Intermediate Hamiltonians for a spiked oscillator

In the continuum in three dimensions, H = −∇² + V(r) (ħ = 1, mass ½), with V(r) = r² + 0.1/r^(3/2). Bound the lowest level E with ℓ = 0 and with ℓ = 1, by splitting off a solvable harmonic Hamiltonian H₀ and projecting the rest on N functions. Errors, in brackets, are relative to the kinetic energy.

Bounds are rounded outwards (lower ones down, upper ones up). Errors come from the printed numbers.

Write H = H₀ + W with W > 0. By Cauchy–Schwarz, W ≥ Σ|i⟩(B⁻¹)ᵢⱼ⟨j| for any N functions, where Bᵢⱼ = ⟨i|1/W|j⟩. Bazley takes H₀'s lowest eigenstates, so the levels are bounded below by those of an N×N matrix, but capped at the first level of H₀ that is left out. Ritz's upper bound uses ⟨i|W|j⟩ in place of B⁻¹. Integrals and eigenvalues are enclosed in interval arithmetic, and errors are measured from the middle of a validated node count's interval. The tables give that matrix's lowest eigenvalue, the cap, and the resulting bounds.

For ℓ = 0, 3.135053 < E < 3.135054, with a kinetic energy near 1.45, and the next level is between 7.11894 and 7.11895, with a kinetic energy near 3.46. The base potential r² leaves W = 0.1/r^(3/2). H₀'s levels begin 3, 7 and 11, and its first two reduced radial functions are r e^(−r²/2) and (1 − 2r²/3)r e^(−r²/2). In the first, ⟨1/W⟩ ≈ 12.78457, whose inverse 0.0782193 replaces ⟨W⟩ ≈ 0.138273. For N = 2, with normalized functions, B ≈ [[12.78457, −7.828919], [−7.828919, 23.97107]] and B⁻¹ ≈ [[0.0977741, 0.0319329], [0.0319329, 0.0521462]].
N | matrix's lowest | cap | lower | Ritz | lower, next level
1 | 3.0782 | 7 | 3.078 (3.9%) | 3.1383 (0.22%) | 7.00 (3.4%)
2 | 3.0975 | 11 | 3.097 (2.6%) | 3.1365 (0.10%) | 7.052 (1.9%)
3 | 3.1064 | 15 | 3.106 (2.0%) | 3.13596 (0.063%) | 7.070 (1.4%)
4 | 3.1117 | 19 | 3.111 (1.7%) | 3.13571 (0.045%) | 7.080 (1.1%)
6 | 3.1176 | 27 | 3.117 (1.2%) | 3.13548 (0.029%) | 7.090 (0.84%)

Lowering the base to r² − 6 makes W more nearly constant, but lowers the caps. In its lowest state, ⟨1/W⟩ ≈ 0.163084, whose inverse 6.13181 replaces ⟨W⟩ ≈ 6.13827. For N = 2, with normalized functions, B ≈ [[0.1630839, −0.002076771], [−0.002076771, 0.1636272]] and B⁻¹ ≈ [[6.13280, 0.0778381], [0.0778381, 6.11244]].
N | matrix's lowest | cap | lower | Ritz | lower, next level
1 | 3.13181 | 1 | 1.00 (147%) | 3.1383 (0.22%) | 1.00 (177%)
2 | 3.13128 | 5 | 3.1312 (0.27%) | 3.1365 (0.10%) | 5.00 (61%)
3 | 3.13141 | 9 | 3.1314 (0.25%) | 3.13596 (0.063%) | 7.1134 (0.16%)
4 | 3.13159 | 13 | 3.1315 (0.25%) | 3.13571 (0.045%) | 7.1135 (0.16%)
6 | 3.13191 | 21 | 3.1319 (0.22%) | 3.13548 (0.029%) | 7.1140 (0.14%)
The cap sets the lower bound on E at N = 1.
The lowered base gives the better lower bound on E at N = 2, 3, 4 and 6.

For ℓ = 1, 5.0687606 < E < 5.0687607, with a kinetic energy near 2.47, and the next level is between 9.063674 and 9.063675, with a kinetic energy near 4.48. With the base r², H₀'s levels begin 5, 9 and 13, and its first two reduced radial functions are r²e^(−r²/2) and (1 − 2r²/5)r²e^(−r²/2). In the first, ⟨1/W⟩ ≈ 19.17686, whose inverse 0.0521462 replaces ⟨W⟩ ≈ 0.0691367. For N = 2, with normalized functions, B ≈ [[19.17686, −9.096382], [−9.096382, 29.24471]] and B⁻¹ ≈ [[0.0611715, 0.0190270], [0.0190270, 0.0401124]].
N | matrix's lowest | cap | lower | Ritz | lower, next level
1 | 5.0521 | 9 | 5.052 (0.68%) | 5.06914 (0.015%) | 9.000 (1.4%)
2 | 5.06108 | 13 | 5.0610 (0.31%) | 5.06887 (0.0044%) | 9.040 (0.53%)
3 | 5.06425 | 17 | 5.0642 (0.18%) | 5.068811 (0.0020%) | 9.050 (0.31%)
4 | 5.06576 | 21 | 5.0657 (0.12%) | 5.068790 (0.0012%) | 9.0553 (0.19%)
6 | 5.06713 | 29 | 5.0671 (0.067%) | 5.068774 (0.00054%) | 9.0593 (0.098%)

Lowering the base to r² − 6 makes W more nearly constant, but lowers the caps. In its lowest state, ⟨1/W⟩ ≈ 0.164779609, whose inverse 6.0687121 replaces ⟨W⟩ ≈ 6.06914. For N = 2, with normalized functions, B ≈ [[0.16477961, −0.00087983771], [−0.00087983771, 0.16493273]] and B⁻¹ ≈ [[6.068885, 0.03237462], [0.03237462, 6.063251]].
N | matrix's lowest | cap | lower | Ritz | lower, next level
1 | 5.0687121 | 3 | 3.00 (84%) | 5.06914 (0.015%) | 3.00 (135%)
2 | 5.068623 | 7 | 5.06862 (0.0057%) | 5.06887 (0.0044%) | 7.00 (46%)
3 | 5.068640 | 11 | 5.06864 (0.0049%) | 5.068811 (0.0020%) | 9.06339 (0.0064%)
4 | 5.0686598 | 15 | 5.06865 (0.0045%) | 5.068790 (0.0012%) | 9.06342 (0.0057%)
6 | 5.0686874 | 23 | 5.068687 (0.0030%) | 5.068774 (0.00054%) | 9.06348 (0.0043%)
The cap sets the lower bound on E at N = 1.
The lowered base gives the better lower bound on E at N = 2, 3, 4 and 6.